Local energies of the spin-(3/2, ½) XXZ bond-alternating chain

Each cell n ∈ ℤ has spins aₙ and bₙ of lengths 3/2 and ½ (ħ = 1), and

H = Σₙ [aˣₙbˣₙ + aʸₙbʸₙ − 0.5 aᶻₙbᶻₙ + 0.5 (bˣₙaˣₙ₊₁ + bʸₙaʸₙ₊₁) − 0.25 bᶻₙaᶻₙ₊₁].

Bound the ground-state energy per cell, e, by Barta's inequality with Jastrow functions.

Bounds are rounded outwards (lower ones down, upper ones and ⟨H⟩ up). Gaps come from the printed bounds.

Turning every aₙ by π about z leaves no positive off-diagonal element. The ground state is then nonnegative, so for any ψ > 0, e is an average of the local energy Hψ/ψ per cell over configurations, and at least its minimum. For spins of length s and z component m, put ψ = φ Π √binomial(2s, s + m). A step from m to m ± 1 then contributes s ∓ m in place of a square root. A pattern lists the sites in the order a₁, b₁, a₂, … and repeats. Single and double arrows are m = ±½ and ±3/2.

For φ = 1 the local energy is −0.5625 on ⇑↑, −1.6875 on ⇑↓, −0.9375 on ↑↑, −1.3125 on ↑↓ and −1.5 on ⇑↓↑↓, and a search of all patterns finds nothing lower than −1.6875.

For φ = Πₙ u^((aᶻₙ)²), lowering aᶻₙ and raising bᶻₙ multiplies φ by u^(−2aᶻₙ + 1); lowering bᶻₙ and raising aᶻₙ₊₁, by u^(2aᶻₙ₊₁ + 1) (with the values before the move).

pattern | local energy | at u = 7/6
⇑↑ | −0.5625 | −0.5625
⇑↓ | 0.5625 − 2.25u⁻² | −1.0906
↑↑ | −0.1875 − 0.75u² | −1.2083
↑↓ | −1.3125 | −1.3125
↑↑↑↓ | −0.75 − 0.375u² | −1.2604
↑↓↓↑ | −0.9375 − 0.25u² | −1.2778

Each piece of the local energy depends on at most two consecutive spins, so a configuration is a path through overlapping words, and the lowest is a cycle. The table shows a few, including the lowest from a search of them all, the pattern ↑↓, so e ≥ −1.3125.

A matrix-product state of bond dimension 32 gives e ≤ −1.177. Each row below optimizes one factor for every product of z components of its type and of even degree. Distances count places in the order above. The factors printed above were simplified, so a row of the same type can do better. A gap is the distance to −1.177 as a fraction of |e| ≈ 1.177.

products | factors | e ≥ | gap | some lowest patterns | ⟨H⟩ in ψ | time
one site | 1 | −1.3125 | 12% | ↑↓, ↓↑, ⇓↑ | −1.114 | 0.02 s
pairs, distance ≤ 1 | 3 | −1.233 | 4.8% | ↑↓, ↓↑, ↑↑↓↓ | −1.140 | 0.03 s
pairs, distance ≤ 2 | 5 | −1.214 | 3.1% | ↑↓, ↓↑, ⇑↑⇓↓ | −1.149 | 0.03 s
pairs, distance ≤ 3 | 7 | −1.200 | 2.0% | ↑↓↓↑, ↑↑↑↓↓↓, ⇑↓↑↓↓↑↑↑⇓↓ | −1.163 | 0.1 s
pairs, distance ≤ 4 | 9 | −1.196 | 1.6% | ↑↓↓↑, ⇑↓↑↑⇓↓, ⇑↓↑↓↓↓ | not computed | 1 s
degree ≤ 4, distance ≤ 2 | 13 | −1.213 | 3.1% | ↓↑, ⇑↑⇓↓, ⇑↓↓↓ | −1.155 | 0.5 s
degree ≤ 4, distance ≤ 3 | 25 | −1.198 | 1.8% | ↓↑, ⇑↓↑↓⇓↑, ↑↑↑↑⇓↓ | −1.165 | 1 s

So local energies and that state give −1.196 ≤ e ≤ −1.177. The lower bound comes from the optimized factors of the row “pairs, distance ≤ 4”, by a separate certificate that is not printed. For comparison, locally translation-invariant density matrices on six spins give e ≥ −1.194 (0.5 s). Altogether, with those density matrices, −1.194 ≤ e ≤ −1.177.